Twelve spin-½ electrons on Haldane's sphere at 2l = 7 with gate-screened repulsion, total spin 0

N = 12 spin-½ electrons share the 8 orbitals of one Landau level on a sphere, a finite shell with l = 7/2. That is one flux quantum below the value 2l = (3/4) N − 1 of the singlet ν = 4/3 state. With n_m the number of pairs of angular momentum 2l − m (spin triplets for odd m, singlets otherwise), and Haldane's pseudopotentials V_m as coefficients,
H = 0.7691 n₀ + 0.2992 n₁ + 0.1942 n₂ + 0.1481 n₃ + 0.1233 n₄ + 0.1091 n₅ + 0.101 n₆ + 0.0974 n₇.
These are the rounded values for 1/r − 1/√(r² + 16) (in units of e²/εℓ) in the n = 0 Landau level, with r the chord in magnetic lengths ℓ and radius √(7/2). There is no neutralizing background. Bound the lowest energy E with total spin S = 0.

Bounds are rounded outwards (lower ones down, upper ones up), and the certificate's constant down. Gaps come from the printed numbers.

The 8 numbers n_m ≥ 0 sum to 66, of which S(S + 1)/2 + 3N(N − 2)/8 = 45 are triplets. Spread evenly over the pair states they give 18.083, the mean energy of all 336 states with S = S_z = 0. The best S = 0 vector in 72 occupation states (30 ms) gives E ≤ 17.173. Gaps to the upper bound are given as shares of the 0.910 gained below that mean.

Minimizing ⟨H⟩ over mean n_m, under conditions that every state obeys, bounds E from below. The rank-k density multipole has the square G_k = 12 + 2 Σ R_k(m) n_m ≥ 0, where the 6j symbol in R_k(m) = 8(−1)^m{7/2 7/2 7−m; 7/2 7/2 k} makes it a polynomial in x = (7 − m)(8 − m)/31.5 − 1: R₁ = x, R₂ = (63 x² + 2 x − 21)/40. The spin density gives G′_k = 36 + 2 (Σ_triplet − 3 Σ_singlet) R_k n_m ≥ 0. The four holes form h_m = n_m − (1/2) w_m ≥ 0 pairs in a channel of w_m states, so n₀ ≥ 15/2, n₁ ≥ 39/2, n₂ ≥ 11/2 and so on.
With G₁ alone, the minimum 13.215 has n₁ = 180/11, n₂ = 21 and n₃ = 315/11, where R₁ ≈ 0.333, −0.048, −0.365 and G₁ = 0.
With G₁ and G₂ alone, the minimum 14.515 has n₁ = 30, n₂ = 21 and n₇ = 15, where R₂ ≈ −0.333, −0.524, 1.000 and G₁ = G₂ = 0.
With G₁, …, G₃ alone, the minimum 16.091 has n₀ = 42/11, n₁ = 31, n₃ = 6, n₄ = 189/11 and n₅ = 8, where R₃ ≈ 0.212, −0.515, 0.437, 0.403, −0.048 and G₁ = G₂ = G₃ = 0.
With G₁, …, G₄ alone, the minimum 16.508 has n₀ = 70/13, n₁ = 77/3, n₂ ≈ 2.39, n₃ = 14, n₄ = 119/9 and n₇ = 16/3, where R₄ ≈ 0.071, −0.333, 0.446, 0.111, −0.437, 1.000 and G₁ = G₂ = G₃ = G₄ = 0.
Each row gives the bound, and the multipole that its minimum violates most (relative to its constant term), both from unrounded n_m.
conditions | E ≥ | gap | worst multipole | time
G_k, k ≤ 1 | 13.215 | 435% | G₂ = −40 | <1 ms
G_k, k ≤ 2 | 14.515 | 292% | G₃ = −49 | <1 ms
G_k, k ≤ 3 | 16.091 | 119% | G₄ = −27 | <1 ms
G_k, k ≤ 4 | 16.508 | 73% | G₅ = −16 | 1 ms
G_k, k ≤ 5 | 16.562 | 67% | G′₂ = −16 | 1 ms
all G_k, G′_k | 16.566 | 67% | all ≥ 0 | 3 ms
+ holes | 17.149 | 2.6% | all ≥ 0 | 5 ms
Onsager's choice, subtracting the potential's own multipole expansion, gives 16.557 (gap 68%).

A rounded certificate for the full linear program subtracts
0.06204 G₁ + 0.47249 h₀ + 0.06444 h₁ + 0.01614 h₅ + 0.01709 h₆ + 0.02808 h₇ − 0.00671 (triplets − 45)
from H, leaving the constant 3.94263 and pair energies ≥ 0.20010. So E ≥ 66·0.20010 + 3.94263 ≥ 17.149. The best trial state's excess of 0.024 over that sits, by unrounded values, in h₅ (47%), h₇ (37%), h₁ (11%) and h₆ (3%), with the other 2% in smaller terms.

For cubic O, O†O + OO† has no three-body part, so it constrains the n_m too. Its positivity for O = a†a†a† (T1: 16 blocks up to 3×3, 40 ms) leaves the bound as it is. Adding O = a†a†a (T2: 21 blocks up to 8×8, 70 ms) gives 17.158 (gap 1.6%). In all, 17.158 ≤ E ≤ 17.173, with the lower bound from the run with T2, whose own certificate isn't printed.

The mean n_m at each optimum, and the structure factor from all the unrounded n_m (uncertified):
m | x | spread evenly | linear program | + T1, T2 | best trial
0 | 0.78 | 8.75 | 7.50 | 7.50 | 7.50
1 | 0.33 | 20.89 | 19.50 | 19.50 | 19.54
2 | −0.05 | 6.42 | 7.17 | 7.52 | 8.01
3 | −0.37 | 14.46 | 16.50 | 16.18 | 15.47
4 | −0.62 | 4.08 | 4.83 | 4.29 | 3.94
5 | −0.81 | 8.04 | 7.50 | 7.82 | 8.18
6 | −0.94 | 1.75 | 1.50 | 1.69 | 1.54
7 | −1.00 | 1.61 | 1.50 | 1.50 | 1.81
G_k/12 for k = 1, …, 7, linear program: 0, 0.03, 0.64, 0.42, 0.21, 0.32, 0.35.
+ T1, T2: 0.00, 0.06, 0.55, 0.47, 0.28, 0.27, 0.34.
Best trial: 0.00, 0.12, 0.44, 0.54, 0.35, 0.32, 0.23.

The same conditions, spin by spin:
S | E ≥ | E ≤
0 | 17.158 | 17.173
1 | 17.161 | 17.215
2 | 17.200 | 17.246
The ground state must have S = 0 or 1. A Zeeman term −B S_z forces S = 2 when B > 0.085, and can't when 0 ≤ B < 0.013.